Two electrons in a harmonic trap with a dimple, in one dimension

Two electrons (ħ = m = 1) move in the continuum on the whole line, in the potential v(x) = 0.5x² − 2 exp(−(x − 0.5)²/0.25). They have the softened Coulomb repulsion w(r) = 1/√(r² + 1). E is the lowest singlet, and E′ the lowest triplet.

Bounds, including those on v, orbital energies and Onsager's cost, are rounded outwards (lower ones down, upper ones up); a tiny safety margin can shift even round values. Gaps and the percentage recovered come from the printed numbers.

Cutting the line at ±5 with Neumann conditions can only lower E, and v ≥ 12.499 outside. With one or two electrons out there, their repulsion dropped and the rest bounded as below, the energy is at least −0.461 + 12.499 = 12.038 or 2 × 12.499 = 24.998. So a lower bound for |x| < 5 holds on the whole line, up to 12.038.

Inside the cuts, orbitals 1 to 3 have energies of at least −0.461, 1.199, 2.287. Dropping w gives E ≥ −2 × 0.461 = −0.922.

Onsager: w is positive definite, so the two electrons with countercharges 1 and 0.9 at 0 and 0.75 have energy ≥ 0, self-terms included. In place of their repulsion, v gains w(|x|) + 0.9w(|x − 0.75|), at a cost of ½(2 + 1² + 0.9²)w(0) + 0.9w(0.75) ≤ 2.626. The new levels inside the cuts give E ≥ 2 × 1.190 − 2.626 = −0.246, recovering 80% of w's effect (about 0.847).

A preliminary trial state gives E ≤ −0.07. Bazley's inequality w ≥ P[P(w + c)⁻¹P]⁻¹P − c holds for any projection P and shift c > 0. If P keeps the orbital products with energy under the cutoff −0.07 + c, all others stay at or above −0.07, and a finite matrix gives the bound. For the orbitals (1,1) alone, ⟨w⟩ ≈ 0.853 would become 1/0.42675 − 1.5 ≈ 0.843 at c = 1.5. The cutoff 1.43 keeps (1,1) and (1,2), where 1/(w + 1.5) ≈ [[0.427, −0.008], [−0.008, 0.447]]. From unrounded entries and orbital energies, H becomes [[−0.0765, 0.0433], [0.0433, 1.4775]], which gives −0.078. The final trial state's main configurations in the first eight orbitals have these uncertified weights.
orbitals | energy | in that matrix's lowest state | in the final trial state
(1,1) | −2 × 0.461 = −0.922 | 0.9992 | 0.9973
(1,3) | −0.461 + 2.287 = 1.826 | left out | 0.0010
(1,2) | −0.461 + 1.199 = 0.738 | 0.0008 | 0.0008
(2,2) | 2 × 1.199 = 2.398 | left out | 0.0006
all others | – | under 0.0005 | 0.0003

Rayleigh–Ritz with walls at ±5 gives upper bounds, and gaps are relative to w's effect, 0.847.
c | cutoff | Neumann states | lower | upper | gap | time
1.5 | 1.43 | 2 | −0.0778 | −0.0688 | 1.1% | 30 ms
3 | 2.93 | 5 | −0.0752 | −0.0736 | 0.19% | 30 ms
7 | 6.93 | 17 | −0.07469 | −0.07457 | 0.014% | 20 ms
15 | 14.93 | 64 | −0.0746574 | −0.0746514 | 0.00071% | 30 ms
At the fixed cutoff 6.93, c = 0.35 gives −0.075468, c = 3.5 gives −0.074784, c = 7 gives −0.074688 and c = 7.7 gives only the omitted states' 6.93 − 7.7 = −0.77. Altogether −0.0746574 ≤ E ≤ −0.0746514.

The same method encloses the other state.
state | bound without w (inside the cuts) | main orbitals and weight | lower | upper | minus E
lowest triplet | 0.738 | (1,2), 99% | 1.3411422 | 1.3411468 | [1.4157936, 1.4158042]

Other repulsions give:
w | E | E′ − E
0.1/√(r² + 1) | [−0.83545, −0.83544] | [1.63597, 1.63599]
0.25/√(r² + 1) | [−0.70786, −0.70785] | [1.59964, 1.59966]
0.5/√(r² + 1) | [−0.49588, −0.49586] | [1.53874, 1.53877]
1.5/√(r² + 1) | [0.34244, 0.34245] | [1.29161, 1.29163]